Torsional levels of diselane

Let φ be the H–Se–Se–H dihedral angle of diselane (SMILES [SeH][SeH]). In cm⁻¹, on 2π-periodic functions,

H = −F d²/dφ² + V, F = 15.8, V = 998 + 197 cos φ + 997 cos 2φ + 69 cos 3φ.

V was fitted to CCSD(T)/def2-TZVPP energies along a relaxed scan (rms error 8 cm⁻¹), and F to the inverse reduced moment of inertia; the rounded numbers define H. Let E₀ < E₁ < … be the levels whose states are even in φ. Bound the ground level E₀ and the spacings above it, and find what they prove about the shape of diselane. All claims are about this model, not about experiment.

Bounds, including derived ones, the tabulated min U and any figure marked "at least", are rounded outwards (lower ones down, upper ones up). Percentages come from the printed numbers.

Between 0° and 180°, V peaks at 0° (2261.0) and 180° (1729.0). The well at 90° has V = 0.99 and V″ = 3992.1, so its harmonic quantum is √(2·15.8·3992.1) = 355.18 and its harmonic ground level 178.58.

For any S(φ), Barta's inequality with exp S gives E₀ ≥ min U, where U = V − 15.8(S″ + S′²). A cosine series S makes U a polynomial in cos φ, whose minimum is checked by Sturm's theorem.

S = −0.007 cos φ − 2.67 cos 2φ gives U ≈ 772.73 + 196.30 cos φ + 828.26 cos 2φ + 69.59 cos 3φ + 225.27 cos 4φ, with the minima 166.28 at 80° and 166.45 at 104°.

S = −0.207 cos φ − 2.68 cos 2φ − 0.0567 cos 3φ gives a U with the minima 166.76 at 78° and 166.74 at 103°.

S = −0.2354 cos φ − 3.4177 cos 2φ − 0.0655 cos 3φ − 0.1717 cos 4φ gives a U with the minima 173.571 at 71°, 173.562 at 91° and 173.571 at 112°.

cosines in S | best min U found | distance to the upper bound 174.331264, relative to the zero-point energy 173 | time
1 | 0.9 | 100% | 70 ms
2 | 166.2 | 4.7% | 100 ms
3 | 166.7 | 4.4% | 100 ms
4 | 173.56 | 0.45% | 200 ms
6 | 174.21 | 0.070% | 300 ms
8 | 174.307 | 0.014% | 500 ms
12 | 174.3293 | 0.0011% | 0.99 s

Excited levels need another argument. Keep cos mφ for m ≤ M. Within the omitted waves H ≥ 15.8m², and only the first 3 of them couple back, so a finite matrix bounds every level from below. That floor passes E₁ only from m ≈ √(511.8/15.8) = 5.7. The upper ends are Ritz values, and the results after this table use M = 20.

M | E₀ | E₁ | time
4 | [77, 201] | [128, 781] | 7 ms
8 | [174.18, 174.54] | [499, 520] | 10 ms
12 | [174.33119, 174.33147] | [511.747, 511.777] | 10 ms
16 | [174.331263, 174.331264] | [511.756658, 511.756665] | 10 ms
20 | [174.331263, 174.331264] | [511.756659, 511.756660] | 20 ms

In this table Barta's bound with 4 cosines is passed at M = 8. The lowest harmonic level, 178.58, is too high by at least 4.2.

With E₁ in [511.756659, 511.756660], the spacing E₁ − E₀ is 337.42 to 337.43. The same truncation works in the other sector, where the bounds are subtracted before rounding. Among sin mφ, the lowest level is 1.7481×10⁻⁶ to 1.7499×10⁻⁶ above E₀. E₀ is about 1554.7 below the lowest peak, at 180°.

Gaps and ratios use the printed bounds unless stated. Intermediate decimals and uncertified values are each rounded from full precision.